Choosing moments to bound the energy of 2,2′-bipyrrole in the Pariser–Parr–Pople model

The molecule is C₈H₈N₂, with the SMILES c1c[nH]c(-c2ccc[nH]2)c1. Its 10 heavy atoms, numbered in that order, have one π orbital each, and the 11 bonds are 1–2–…–9, 1–10, 4–10 and 5–9. The Hamiltonian is H = −t Σ hᵢⱼ + Σ εᵢnᵢ + U Σ nᵢ↑nᵢ↓ + Σ Vᵢⱼ(nᵢ − zᵢ)(nⱼ − zⱼ), where hᵢⱼ = Σσ (c†ᵢσ cⱼσ + h.c.) hops along a bond. Here t = 2.4 eV and U = 11.13 eV. The site energy εᵢ is −10 eV on nitrogens 3 and 9, and 0 elsewhere. The core charge zᵢ is 2 on atoms 3 and 9, and 1 elsewhere. The geometry is idealized as flat, with bonds of 1.4 Å, regular rings and radial bonds from the rings; 3–4–5–6 is trans. The last sum has each pair of atoms once. At r Å apart, Vᵢⱼ is the Mataga–Nishimoto form U/(1 + Ur/14.4) rounded to 0.01 eV, which at the shortest distances gives 5.35 eV at 1.40 Å, 4.05 eV at 2.265 Å and 3.80 eV at 2.495 Å.

E₀ is the lowest energy of this finite lattice model with 12 π electrons. Which of 11 families of constraints raise a lower bound on it most cheaply?

Bounds are rounded outwards (lower ones down, upper ones up), and in the table of candidates, shares between 1.5% and 2% are rounded down. Unless stated otherwise, gaps and percentages come from the printed numbers.

The Hückel levels are −11.246, −11.009, −3.913, −3.375, −2.400, −0.806, 1.461, 2.981, 3.698 and 4.609 eV, so 12 free electrons close a shell below a gap of 2.267 eV, at a total of −65.50 eV. With the interaction, the best determinant found, which breaks spin symmetry with |n↑ − n↓| up to 0.27, gives E₀ ≤ −34.338 eV, and a Lanczos vector of spin 0 over 44,100 determinants gives E₀ ≤ −36.349 eV. Their difference, 2.011 eV, serves as the correlation energy.

A ground state makes the matrix ⟨A†B⟩ positive semidefinite for A, B in any list of operators, and has ⟨A†(Σnᵢ − 12)⟩ = 0, so the least ⟨H⟩ under these conditions is a lower bound. The first list has 1, cᵢσ, nᵢ, nᵢ↑nᵢ↓, cᵢ↑cᵢ↓, the spins Sᵢ and their adjoints. Averaging over spin rotations and the symmetry (1↔7, 2↔8, 3↔9, 4↔5, 6↔10) leaves 180 unknown moments, and the bound is −45.368 eV. No state has the optimal moments found. They make atom 1 empty, single and double with probabilities p₀ = 0.000, p₁ = 0.952 and p₂ = 0.048, for which Cauchy–Schwarz limits √(⟨h₁₂⟩² + ⟨h₁,₁₀⟩²) to √(8p₁)(√p₀ + √p₂) = 0.60, yet they have √(1.504² + 1.215²) = 1.93.

At atom 4 the equations of motion are
  [c₄↑, H] = −2.4c₃↑ − 2.4c₅↑ − 2.4c₁₀↑ + 11.13n₄↓c₄↑ + φc₄↑,
  [n₄↓c₄↑, H] = 11.13n₄↓c₄↑ + φn₄↓c₄↑ − 2.4(n₄↓c₃↑ − S⁻₄c₃↓ + c†₃↓c₄↑c₄↓) − 2.4(n₄↓c₅↑ − S⁻₄c₅↓ + c†₅↓c₄↑c₄↓) − 2.4(n₄↓c₁₀↑ − S⁻₄c₁₀↓ + c†₁₀↓c₄↑c₄↓),
where φ = 5.35(n₃ − 2) + 5.35(n₅ − 1) + 5.35(n₁₀ − 1) + 4.05(n₁ − 1) + … is the potential of the other atoms.
They suggest some of these 11 candidates, each taken together with adjoints, spin-rotated images and i ↔ j:
- Hubbard operators: nᵢ↓cᵢ↑ on the 10 atoms
- bond hops: c†ᵢσ cⱼσ′ on the 11 bonds
- spin-dressed electrons: Sᶻᵢcⱼ↑ + S⁻ᵢcⱼ↓ on the 11 bonds
- charge-dressed electrons: nᵢcⱼ↑ on the 11 bonds
- pair-dressed holes: c†ⱼ↓cᵢ↑cᵢ↓ on the 11 bonds
- exchange operators: Sᵢ·Sⱼ on the 11 bonds
- spin-dressed Hubbard operators: Sᶻᵢ(nⱼ↓ − ½)cⱼ↑ + S⁻ᵢ(nⱼ↑ − ½)cⱼ↓ on the 11 bonds
- distant spin dressings: Sᶻᵢcₖ↑ + S⁻ᵢcₖ↓ on the 14 pairs i, k two bonds apart
- distant pairs: cᵢσ cₖσ′ on the 14 pairs i, k two bonds apart
- two-site density matrices: ρ ⪰ 0 on the 11 bonds
- three-site density matrices: ρ ⪰ 0 on the 14 connected triples

Each round tries every candidate left. The table gives the share of the remaining gap that it closes, and in brackets the moments that it adds. Of those that close at least 2% and a third of the round's largest share, the best per added moment is kept. A row ends when its family is kept. We stop after six rounds. Figures for sets whose bounds aren't printed use unrounded values.

candidate | round 1 | round 2 | round 3 | round 4 | round 5 | round 6
Hubbard operators | 70% (70) | 62% (53)
bond hops | 83% (256) | 76% (245) | 55% (245)
spin-dressed electrons | 0% (213) | 34% (196) | 28% (284) | 38% (263)
charge-dressed electrons | 43% (213) | 24% (196) | 53% (284) | 28% (263) | 36% (434)
pair-dressed holes | 40% (200) | 23% (189) | 2% (277) | 11% (263) | 19% (434) | 34% (612)
exchange operators | 0% (118) | 0% (118) | 0% (118) | 4% (173) | 5% (159) | 1% (145)
spin-dressed Hubbard operators | 0% (241) | 15% (224) | 14% (284) | 9% (284) | 10% (420) | 19% (598)
distant spin dressings | 0% (308) | 13% (308) | 5% (393) | 26% (361) | 19% (565) | 31% (744)
distant pairs | 1% (168) | 12% (168) | 0% (154) | 5% (117) | 2% (117) | 1.5% (117)
two-site density matrices | 29% (17)
three-site density matrices | 73% (514) | 62% (497) | 44% (476) | 32% (413) | 26% (357) | 20% (294)

round | added | moments | largest block | seconds for the kept set | E₀ ≥ | gap/correlation energy
1 | two-site density matrices | 197 | 10 | 0.2 | −42.737 | 318%
2 | Hubbard operators | 250 | 10 | 0.1 | −38.794 | 122%
3 | bond hops | 495 | 21 | 0.8 | −37.458 | 55%
4 | spin-dressed electrons | 758 | 21 | 1.1 | −37.034 | 34%
5 | charge-dressed electrons | 1192 | 32 | 4.1 | −36.788 | 22%
6 | three-site density matrices | 1486 | 32 | 5.5 | −36.701 | 18%

The spin-dressed electrons work together with the two-site density matrices: they raise the bound by under 0.001 eV in round 1, but by 2.191 eV in round 2. Once the bond hops are in, the gain from charge-dressed electrons falls from 1.298 eV to 0.307 eV. Leaving one family out of the final set multiplies its gap by 1.00 (two-site density matrices), 1.78 (Hubbard operators), 1.94 (bond hops), 1.46 (spin-dressed electrons), 1.45 (charge-dressed electrons) and 1.25 (three-site density matrices).

Here are some uncertified moments of the optima found, beside the symmetry-averaged trial state's. Some spin correlations are left out.

moment | round 1 | round 2 | round 6 | trial state
⟨n₁⟩ | 1.004 | 1.037 | 1.069 | 1.073
⟨n₂⟩ | 1.138 | 1.125 | 1.104 | 1.101
⟨n₃⟩ | 1.704 | 1.676 | 1.657 | 1.658
⟨n₄⟩ | 1.116 | 1.101 | 1.096 | 1.093
⟨n₆⟩ | 1.039 | 1.061 | 1.073 | 1.074
⟨n₁↑n₁↓⟩ | 0.091 | 0.189 | 0.201 | 0.209
⟨n₂↑n₂↓⟩ | 0.180 | 0.219 | 0.216 | 0.221
⟨n₃↑n₃↓⟩ | 0.704 | 0.687 | 0.672 | 0.674
⟨n₄↑n₄↓⟩ | 0.147 | 0.229 | 0.227 | 0.230
⟨n₆↑n₆↓⟩ | 0.099 | 0.193 | 0.199 | 0.208
⟨h₁₂⟩ | 1.338 | 1.366 | 1.356 | 1.391
⟨h₁,₁₀⟩ | 1.413 | 1.201 | 1.131 | 1.102
⟨h₂₃⟩ | 0.904 | 0.896 | 0.904 | 0.910
⟨h₃₄⟩ | 0.843 | 0.844 | 0.864 | 0.877
⟨h₄₅⟩ | 0.997 | 0.862 | 0.767 | 0.652
⟨S₁·S₂⟩ | – | – | −0.318 | −0.323
⟨S₁·S₁₀⟩ | – | – | −0.228 | −0.200
⟨S₂·S₃⟩ | – | – | −0.088 | −0.094
⟨S₃·S₄⟩ | – | – | −0.087 | −0.087

The mean occupations per one-electron orbital, each rounded on its own, are:

level | round 1 | round 2 | round 6 | trial state
−11.246 | 1.944 | 1.925 | 1.913 | 1.915
−11.009 | 1.964 | 1.946 | 1.935 | 1.936
−3.913 | 1.986 | 1.958 | 1.929 | 1.925
−3.375 | 1.993 | 1.948 | 1.926 | 1.932
−2.400 | 1.966 | 1.945 | 1.917 | 1.914
−0.806 | 1.960 | 1.787 | 1.814 | 1.862
1.461 | 0.077 | 0.274 | 0.273 | 0.220
2.981 | 0.057 | 0.111 | 0.136 | 0.138
3.698 | 0.026 | 0.058 | 0.084 | 0.079
4.609 | 0.026 | 0.047 | 0.073 | 0.079

With the multipliers checked in interval arithmetic, the families kept give −36.701 ≤ E₀ ≤ −36.349 eV.